Replacing the long-range repulsion in 1,2,4,5-tetramethylenebenzene by a short-range lower bound

The molecule is C₁₀H₁₀, with the SMILES [CH2]C1=CC(=C)C(=C)C=C1[CH2]. Its 10 carbons, numbered in that order, have one π orbital each, and the 10 bonds are 1–2–3–4–5, 6–7, 8–9–10, 2–9, 4–6 and 6–8. The Hamiltonian is H = −t Σ hᵢⱼ + U Σ nᵢ↑nᵢ↓ + Σ Vᵢⱼ(nᵢ − 1)(nⱼ − 1), where hᵢⱼ = Σσ (c†ᵢσ cⱼσ + h.c.) hops along a bond. Here t = 2.4 eV and U = 8 eV. The geometry is idealized as flat, with bonds of 1.4 Å, regular rings and radial bonds from the rings. The last sum has each pair of atoms once. At r Å apart, Vᵢⱼ is the screened form U/(2√(1 + 0.6117r²)) rounded to 0.01 eV, which at the shortest distances gives 2.70 eV at 1.40 Å, 1.87 eV at 2.42 Å and 1.66 eV at 2.80 Å.

E₀ is the lowest energy of this finite Pariser–Parr–Pople model with 10 π electrons. How much of the repulsion can a short-range model keep, while staying below it as an operator?

Bounds are rounded outwards (lower ones down, upper ones up), and the uniform repulsion W is rounded down. Errors come from the printed numbers.

Up to one-body terms the repulsion is ½Σᵢⱼ Vᵢⱼnᵢnⱼ, with Vᵢᵢ = U. Its rows for inequivalent atoms are:
atom 1: 8.00, 2.70, 1.87, 1.31, 1.02, 1.16, 0.89, 1.31, 1.87, 1.66
atom 2: 2.70, 8.00, 2.70, 1.87, 1.31, 1.66, 1.16, 1.87, 2.70, 1.87
atom 3: 1.87, 2.70, 8.00, 2.70, 1.87, 1.87, 1.31, 1.66, 1.87, 1.31

Put xᵢ = nᵢ − 1, so that Σxᵢ = 0; all eigenvalues below are on such neutral vectors. If V − W is positive semidefinite on them, dropping ½x·(V − W)x can only lower the energy. This is Onsager's argument, and it leaves the repulsion W and a one-body potential. The simpler model's ground state, tried in the full H, also gives an upper bound. A uniform on-site W can be as large as V's least eigenvalue, 4.590 eV, whose charge pattern is (0.13, −0.43, 0.32, −0.43, 0.13, 0.43, −0.13, −0.32, 0.43, −0.13). With W = 4.59 eV, the dropped term's mean in H's numerical ground state is spread over V's eigenvectors as follows.

eigenvalue v | ⟨x²⟩ along it | ½(v − 4.59)⟨x²⟩
4.590 | 0.5596 | 0.000
4.769 | 0.4980 | 0.045
5.017 | 0.4631 | 0.099
5.340 | 0.4142 | 0.155
5.635 | 0.2800 | 0.146
6.359 | 0.2788 | 0.247
6.531 | 0.1442 | 0.140
8.094 | 0.0880 | 0.154
9.580 | 0.0894 | 0.223

A small semidefinite program then chooses, for each of three ranges, a W that is positive semidefinite on neutral vectors and makes that mean nearly least, and V − W ⪰ 0 is checked exactly after rounding. The table has one entry of each symmetry class where some W isn't 0.

atom or pair | V | W on-site | W up to one bond | W up to two bonds
1 | 8.00 | 5.72 | 5.75 | 6.17
2 | 8.00 | 4.12 | 5.36 | 5.82
3 | 8.00 | 5.30 | 5.41 | 6.22
1–2 | 2.70 | 0 | 0.44 | 0.86
2–3 | 2.70 | 0 | 0.35 | 0.82
2–9 | 2.70 | 0 | 0.41 | 0.68
1–3 | 1.87 | 0 | 0 | 0.43
1–9 | 1.87 | 0 | 0 | 0.16
2–4 | 1.87 | 0 | 0 | 0.07
2–8 | 1.87 | 0 | 0 | 0.12

Each interacting model's energy is certified by Barta's inequality in Lieb's cone of spin-reflection-positive states, in about 0.1 s. The best determinant found, which breaks spin symmetry with |n↑ − n↓| up to 0.73, gives −16.505 eV, which is 1.393 eV above the last row's upper bound. Errors are measured from that bound, as shares of this correlation energy.

W | largest eigenvalue of V − W | dropped term's mean in H's state | Σ⟨nᵢ↑nᵢ↓⟩ in the simpler model | E₀ ≥ | E₀ ≤ | lower bound's error
none (Hartree) | 9.58 | 7.670 | degenerate | −28.040 | – | 728%
uniform on-site | 4.99 | 1.209 | 1.55 | −19.203 | −17.791 | 94%
on-site | 4.70 | 0.870 | 1.49 | −18.825 | −17.836 | 67%
up to one bond | 3.39 | 0.433 | 1.46 | −18.351 | −17.877 | 33%
up to two bonds | 2.32 | 0.251 | 1.44 | −18.157 | −17.891 | 19%
all of V | 0.00 | 0.000 | 1.41 | −17.899 | −17.898 | –

Cutting V off in the fluctuations x, while keeping the one-body potential, isn't safe. Taking U alone or U and the bonds' Vᵢⱼ as W leaves least eigenvalues of −3.41 and −3.64 eV in V − W, and gives energies of about −14.730 and −17.707 eV, both above E₀.